The dipole moment μ_z of dimethyl sulfone from energy bounds alone

Dimethyl sulfone, C₂H₆O₂S, has the SMILES CS(C)(=O)=O, whose order numbers its heavy atoms. The conformer taken has these (x, y, z) in Å and their images under x → −x and y → −y: C1 (0, −1.39, 0.32), S2 (0, 0, −0.77), O4 (−1.26, 0, −1.49), H on C1 (0.90, −1.39, 0.94), H on C1 (0, −2.28, −0.32). Ĥ is the Coulomb Hamiltonian of 10 electrons (40 more are frozen) in 9 orbitals: 5b₂² 11a₁² 2a₂² 6b₁² 6b₂² of Hartree–Fock (RHF) in cc-pVDZ, and the span of their 4 most occupied MP2 natural virtuals. Its rounded integrals define a finite-basis problem, not the continuum one. Energies are in mEh, with totals counted from E(RHF) = −626.402 Eh. The Fock levels are 5b₂ −576 (42% on H), 11a₁ −485, 2a₂ −483, 6b₁ −454, 6b₂ −434, 7b₂ 607, 12a₁ 682, 7b₁ 719 and 3a₂ 993. Percentages are uncertified weights of orbitals on atoms (all H together) and, below, of vectors in excitations i → a of the RHF determinant (only the largest are listed).

ψ is the lowest of 1368 ¹A₁ states (in C₂v), and A is the dipole moment μ_z, Σqz over all charges q, about the centre of nuclear charge (in D). Operators are projected on these states. Enclose ⟨A⟩ in ψ from the concavity of the lowest energy of Ĥ + λA, using a sharp floor under the second level and these trial states, found anew at each λ in fixed orbitals: configuration interaction with at most a given number of unpaired electrons, the seniority. Bounds are rounded outwards. Widths are taken from the printed bounds; other table entries, intermediate steps and diagnostics use unrounded values.

As exceptions, the worked example's bounds on ⟨A⟩, its δ, each λ* and ratios quoted in the text come from the printed numbers. The Ritz bound U is rounded up, and Temple's L down.

Shell by shell, RHF gives −10.979 (frozen electrons) − 2×2.854 (5b₂) + 2×2.924 (11a₁) + 2×3.373 (2a₂) + 2×3.559 (6b₁) + 2×1.048 (6b₂) ≈ 5.12. A's spectrum lies between A₋ = −5.4 and A₊ = 26.2. With ψ as a trial state, the lowest ¹A₁ level of Ĥ + λ(A − 5.1) obeys E₀(λ) ≤ E₀(0) + λ(⟨A⟩ − 5.1). So ⟨A⟩ is enclosed by a Ritz bound U ≥ E₀(0) and Temple's L = E − σ²/(β − E) ≤ E₀(±λ), where E and σ are a trial state's mean energy and spread. β is the second level (at λ = 0, 65% 6b₂ → 7b₂) rounded down, and is proved by an untimed Cholesky factorization after lifting the lowest state. λ is in mEh per D.

Seniority 2 (336 functions) has U = −20.7. At λ = 100, L = −108.60 − 315.96²/(504 + 108.60) ≈ −271.6, so ⟨A⟩ ≥ 5.1 + (−271.6 + 20.7)/100 ≈ 2.5. At λ = −100, L = −121.49 − 304.99²/(299 + 121.49) ≈ −342.8, so ⟨A⟩ ≤ 5.1 + (−20.7 + 342.8)/100 ≈ 8.4.
λ | E | σ | β | L | ⟨A⟩
−200 | −443.7 | 311 | −471 | none | –
−100 | −121.5 | 305 | 299 | −342.8 | ≤ 8.4
−50 | −46.1 | 330 | 569 | −222.9 | ≤ 9.2
−20 | −24.8 | 341 | 632 | −201.5 | ≤ 14.2
0 | −20.7 | 344 | 651 | −196.6 | –
20 | −24.4 | 343 | 657 | −197.0 | ≥ −3.8
50 | −43.8 | 336 | 628 | −211.5 | ≥ 1.2
100 | −108.6 | 316 | 504 | −271.6 | ≥ 2.5
200 | −328.1 | 343 | 143 | −577.2 | ≥ 2.3

Summed over excited states, the uncertified curvature −E₀″(0) is χ = 2×1.21²/727 (65% 6b₂ → 7b₂) + 2×1.73²/885 (39% 6b₁ → 7b₁) + 2×0.446²/933 (85% 5b₂ → 7b₂) + 2×1.79²/1202 (75% 2a₂ → 3a₂) + … ≈ 0.0167. If the uncertainty δ = U − L(0) = 175.9 and χ stayed constant, ±λ would give a width of 2δ/λ + χλ, which is least, 4.8, at λ* = √(351.8/0.0167) ≈ 150. Of the actual 5.9, rounding aside, about 52% comes from the errors of L, 29% from curvature and the rest from the error of U.

For each trial space, trying round λ in a range set by λ*, the excitation gap and A's spread, and with the width in units of 0.0369, the distance from RHF's 5.1211 to the uncertified true 5.0842:
trial | dimension | ms each | δ | λ* | best λ tried | lower | upper | width
RHF | 1 | <0.1 | 240 | 170 | 100, −50 | −1 | 12 | 350
seniority 0 | 126 | 0.7 | 180 | 150 | 100, −50 | 1.0 | 10.0 | 240
seniority 2 | 336 | 5 | 180 | 150 | ±100 | 2.5 | 8.4 | 160
seniority 4 | 1056 | 120 | 1.9 | 15 | ±20 | 4.81 | 5.38 | 15
seniority 6 | 1326 | 220 | 1.8 | 15 | ±20 | 4.83 | 5.35 | 14

From seniority 2 to seniority 6, δ shrinks 100-fold and the width 11-fold. Every interval contains the RHF value, 5.121, so the direction of the correlation shift is not decided. ⟨A⟩ is positive, as seniority 0 is the first to prove. Of the uncertified shift, −0.0369, changes of occupation (chiefly 2a₂ −0.020, 6b₁ −0.022, 7b₂ +0.022, 12a₁ +0.021 and 7b₁ +0.016) supply −0.0050. The other −0.0319 is off-diagonal, A_pq times the density matrix, with its largest terms from 6b₂–7b₂ (2×1.72×(−0.00669) ≈ −0.023), 2a₂–3a₂ (2×0.925×0.00499 ≈ 0.0092) and 5b₂–6b₂ (2×1.00×(−0.00326) ≈ −0.0065).